Certifying the spin gap of an acyclic C₇H₉ cation in the Pariser–Parr–Pople model

The neutral parent is C₇H₉, with the SMILES [CH2]C(=C)C(=C)C=C. Its seven carbons, numbered in that order, have one π orbital each, and the six bonds are 1–2–3, 4–5, 6–7, 2–4 and 4–6. The Hamiltonian is H = −t Σ hᵢⱼ + U Σ nᵢ↑nᵢ↓ + Σ Vᵢⱼ(nᵢ − 1)(nⱼ − 1), where hᵢⱼ = Σσ (c†ᵢσ cⱼσ + h.c.) hops along a bond. Here t = 2.4 eV and U = 11.26 eV. The geometry is idealized as flat, with bonds of 1.4 Å and 120° angles; 1–2–4–5 and 2–4–6–7 are trans. The last sum has each pair of atoms once. At r Å apart, Vᵢⱼ is Ohno's form U/√(1 + (Ur/14.4)²) rounded to 0.01 eV, which at the shortest distances gives 7.59 eV at 1.40 Å, 5.25 eV at 2.425 Å and 4.68 eV at 2.80 Å.

For six π electrons in this finite lattice model, E(S) is the lowest energy with total spin S. Which spin lies lowest, and by how much?

Bounds are rounded outwards (lower ones down, upper ones up). Gaps and percentages come from the rounded numbers.

The Hückel levels are ±4.9269, ±2.9007, ±1.3679 and 0 eV, so six free electrons close a shell below a gap of 1.3679 eV. Atom by atom, the frontier orbitals are (0.21, 0.12, 0.21, −0.36, −0.63, 0.30, 0.53) at −1.3679 eV and (0.71, 0, −0.71, 0, 0, 0, 0) at 0 eV.

S | multiplets | free electrons | E(S) ≤ (numerical eigenvector)
0 | 490 | −18.39 | −14.485
1 | 588 | −17.02 | −13.910
2 | 140 | −12.75 | −10.919
3 | 7 | −4.93 | −4.926

The trial states suggest Δ = E(1) − E(0) ≈ 0.575 eV, but a positive lower bound on Δ needs a lower bound on E(1) above −14.485 eV. We minimize ⟨H⟩ over moments for which ⟨A†B⟩ is a positive semidefinite matrix, and verify the dual solution in interval arithmetic. The sector enters as ⟨A†Z⟩ = 0 for Z = Σnᵢ − 6 and the total Sᶻ − S and S⁺, which annihilate a multiplet's top state. Rung 0 draws A and B from 1, cᵢσ, nᵢ, nᵢ↑nᵢ↓, cᵢ↑cᵢ↓ and the spins Sᵢ, and each later rung adds a family, all together with adjoints, spin-rotated images and i ↔ j.

rung | added | moments | seconds | E(0) ≥ | E(1) ≥ | Δ ≥ | Δ ≤
0 | – | 161 and 294 | 0.2 | −18.753 | −18.061 | −3.576 | 4.843
1 | nᵢ↓cᵢ↑ on the 7 atoms | 224 and 420 | 0.2 | −17.158 | −16.227 | −1.742 | 3.248
2 | c†c and cc on all 21 pairs (the D, Q and G conditions) | 854 and 2100 | 17 | −14.718 | −14.020 | 0.465 | 0.808
3 | Sᶻᵢcⱼ↑ + S⁻ᵢcⱼ↓ on the 6 bonds | 967 and 2326 | 22 | −14.716 | −14.020 | 0.465 | 0.806
4 | nᵢcⱼ↑ on the 6 bonds | 1158 and 2722 | 24 | −14.686 | −14.002 | 0.483 | 0.776
5 | c†ⱼ↓cᵢ↑cᵢ↓ on the 6 bonds | 1413 and 3232 | 30 | −14.654 | −13.986 | 0.499 | 0.744

Rung 2 is the first to prove Δ > 0, and the last bracket is 43% as wide as the expected gap. For the other spins, rung 0 without the condition on S⁺ gives E(S) ≥ −13.926 eV for all S ≥ 2. So the ground state is a singlet, and these bounds put every other spin at least 0.499 eV higher. Here the sectors are small enough for verified Cholesky factorizations of H − E. With the numerical eigenvectors they give −14.4857 ≤ E(0) ≤ −14.4856 eV and −13.9101 ≤ E(1) ≤ −13.9100 eV, so 0.5755 ≤ Δ ≤ 0.5757 eV. The differences of each rung's two lower bounds, 0.931, 0.698, 0.696, 0.684 and 0.668 eV from rung 1 on, are only estimates. At rung 2, a rotation-invariant mixture with only ⟨S²⟩ ≥ 2 has 854 moments and gives E(1) ≥ −14.345 eV, a loss of 0.325 eV. Keeping Sᶻ = 1 but dropping the condition on S⁺ gives −14.026 eV, a loss of 0.006 eV.

Some uncertified moments at rung 5, beside the trial states', are:

moment | S = 0, optimum | S = 0, trial | S = 1, optimum | S = 1, trial
⟨Sᶻ₁⟩ | 0.000 | 0.000 | 0.304 | 0.308
⟨Sᶻ₂⟩ | 0.000 | 0.000 | −0.035 | −0.038
⟨Sᶻ₃⟩ | 0.000 | 0.000 | 0.308 | 0.315
⟨Sᶻ₄⟩ | 0.000 | 0.000 | 0.028 | 0.029
⟨Sᶻ₅⟩ | 0.000 | 0.000 | 0.278 | 0.279
⟨Sᶻ₆⟩ | 0.000 | 0.000 | 0.007 | 0.003
⟨Sᶻ₇⟩ | 0.000 | 0.000 | 0.109 | 0.104
⟨h₁₂⟩ | 1.241 | 1.260 | 1.133 | 1.143
⟨h₂₃⟩ | 1.228 | 1.257 | 1.118 | 1.123
⟨h₂₄⟩ | 0.679 | 0.687 | 0.866 | 0.867
⟨h₄₅⟩ | 1.478 | 1.590 | 1.116 | 1.125
⟨h₄₆⟩ | 0.828 | 0.720 | 0.984 | 0.976
⟨h₆₇⟩ | 1.600 | 1.725 | 1.498 | 1.527
electrons per orbital at −2.9007 | 1.889 | 1.917 | 1.887 | 1.898
electrons per orbital at −1.3679 | 1.672 | 1.851 | 1.013 | 1.008
electrons per orbital at 0.0000 | 0.291 | 0.091 | 0.983 | 0.999
electrons per orbital at 1.3679 | 0.119 | 0.101 | 0.091 | 0.068

For the plain Hubbard model on the same graph, in units of t, the first rungs give these lower bounds on Δ.

model | E(0) ≤ | E(1) ≤ | difference | rung 1 | rung 2 | rung 3
Hubbard, U = 1t | −6.444 | −6.104 | 0.340 | 0.249 | 0.334 | 0.335
Hubbard, U = 2t | −5.520 | −5.335 | 0.185 | −0.099 | 0.156 | 0.161
Hubbard, U = 4t | −4.341 | −4.315 | 0.026 | −0.590 | −0.100 | −0.070